Rydberg blockade on a king's graph with vacancies (45 atoms), at detuning Δ = 2

45 atoms sit on a square grid of spacing 1 (dots are empty):
  1  2  3  4  5  .  6
  7  .  8  9 10 11 12
 13 14 15 16 17 18 19
 20 21 22 23  . 24 25
 26 27 28 29 30 31 32
  . 33 34 35 36 37 38
 39 40 41 42 43 44 45
A radius of 1.6 blockades 130 pairs. No such pair may be doubly excited. In units of half the Rabi frequency, H = −Σ σˣᵢ − Δk on the allowed configurations, where k counts excited atoms and Δ = 2. Bound the lowest energy E₀.

Bounds, including those on Hψ/ψ, ⟨k⟩ and the cliques' levels, are rounded outwards (lower ones down, upper ones up). Widths come from the printed bounds.

Keeping the blockade only inside the cliques {1}, {2,3,8}, {4,5,9,10}, {6}, {7,13,14}, {11,12,18,19}, {15,16,22,23}, {17}, {20,21,26,27}, {24,25,31,32}, {28}, {29,30}, {33,34,40,41}, {35,36,42,43}, {37,38,44,45}, {39} enlarges the space, which can only lower the energy. Each clique is then a superatom whose drive grows as √size, with lowest level −(2 + √(4 + 4×4))/2 > −3.237, −(2 + √(4 + 4×3))/2 = −3, −(2 + √(4 + 4×2))/2 > −2.733 and −(2 + √(4 + 4×1))/2 > −2.415, so E₀ ≥ −8×3.237 − 2×3 − 2.733 − 5×2.415 = −46.704. Keeping it inside the larger parts {1…22} and {23…45}, with 4001 and 4716 states, certified diagonalization gives E₀ ≥ −20.339 − 19.894 = −40.233.

Off-diagonal elements are ≤ 0, so E₀ ≥ min Hψ/ψ for any ψ > 0 (Barta). The N(k) configurations with k excitations leave at most F(k) atoms free to be excited. Take ψ = 1.05ᵏ. Then Hψ/ψ (last column) is lowest for an excited set that leaves the most free:
k | N | F | −k/1.05 − 2k − 1.05F ≥
0 | 1 | 45 | −47.25
1 | 45 | 42 | −47.06
2 | 860 | 39 | −46.86
3 | 9185 | 36 | −46.66
4 | 60,775 | 33 | −46.46
5 | 261,404 | 30 | −46.27
6 | 747,288 | 26 | −45.02
7 | 1,429,976 | 24 | −45.87
8 | 1,826,665 | 20 | −44.62
9 | 1,545,594 | 17 | −44.43
10 | 860,940 | 15 | −45.28
11 | 316,243 | 11 | −44.03
12 | 76,507 | 9 | −44.88
13 | 11,884 | 5 | −43.64
14 | 1108 | 3 | −44.49
15 | 54 | 1 | −45.34
16 | 1 | 0 | −47.24
So this ψ gives E₀ ≥ −47.25. From above, ψ = 4.2ᵏ weights the rows by N×17.64ᵏ, mostly k = 11 (1.7%), k = 12 (7.3%), k = 13 (20.1%), k = 14 (33.0%), k = 15 (28.4%) and k = 16 (9.3%). The unrounded weights give ⟨k⟩ ≥ 14.058, so E₀ ≤ −(2 + 2/4.2)⟨k⟩ ≤ −34.81.

Now let ψ be any function of k. Barta gives E₀ ≥ −44.5 if every ratio r(k) = ψ(k+1)/ψ(k) has F(k)r(k) ≤ 44.5 − 2k − k/r(k−1). Rounding each down:
  r(0) = 44.5/45 → 0.988
  r(1) = (44.5 − 2 − 1/0.988)/42 → 0.987
  r(2) = (44.5 − 4 − 2/0.987)/39 → 0.986
  r(3) = (44.5 − 6 − 3/0.986)/36 → 0.984
  then 0.982, 0.98, 1.014, 0.983, 1.018, 1.038, 0.991, 1.036, 0.99, 1.073, 1.15, 1.456
and finally 44.5 − 32 − 16/1.456 ≈ 1.5 ≥ 0. This is a tridiagonal eigenproblem with squared off-diagonals (k+1)F(k) = 45, 84, 117, 144, 165, 180, 182, 192, 180, 170, 165, 132, 117, 70, 45, 16. Rayleigh's upper bound replaces F(k) by its mean (k+1)N(k+1)/N(k), giving 45, 76.4, 96.1, 106, 108, 103, 93.8, 81.8, 68.5, 55.7, 44.4, 34.8, 26.3, 18.3, 11.0, 4.74.

Barta's and Rayleigh's bounds, each optimized separately, with parameters counted after symmetry and widths relative to the 2.91 that driving provably gains below −32:
  ψ(k), from the two tridiagonal eigenvalues (16 parameters): [−44.50, −34.91], 330%
The larger parts do better from below, and narrow that to [−40.233, −34.91], 183%.

Elsewhere ψ(k) gives [−9.69, −8.60] at Δ = −4, [−25.67, −18.97] at Δ = 0 and [−320.82, −320.23] at Δ = 20. For large Δ the ends approach −16Δ − 16/Δ and −16Δ − 4.74/Δ.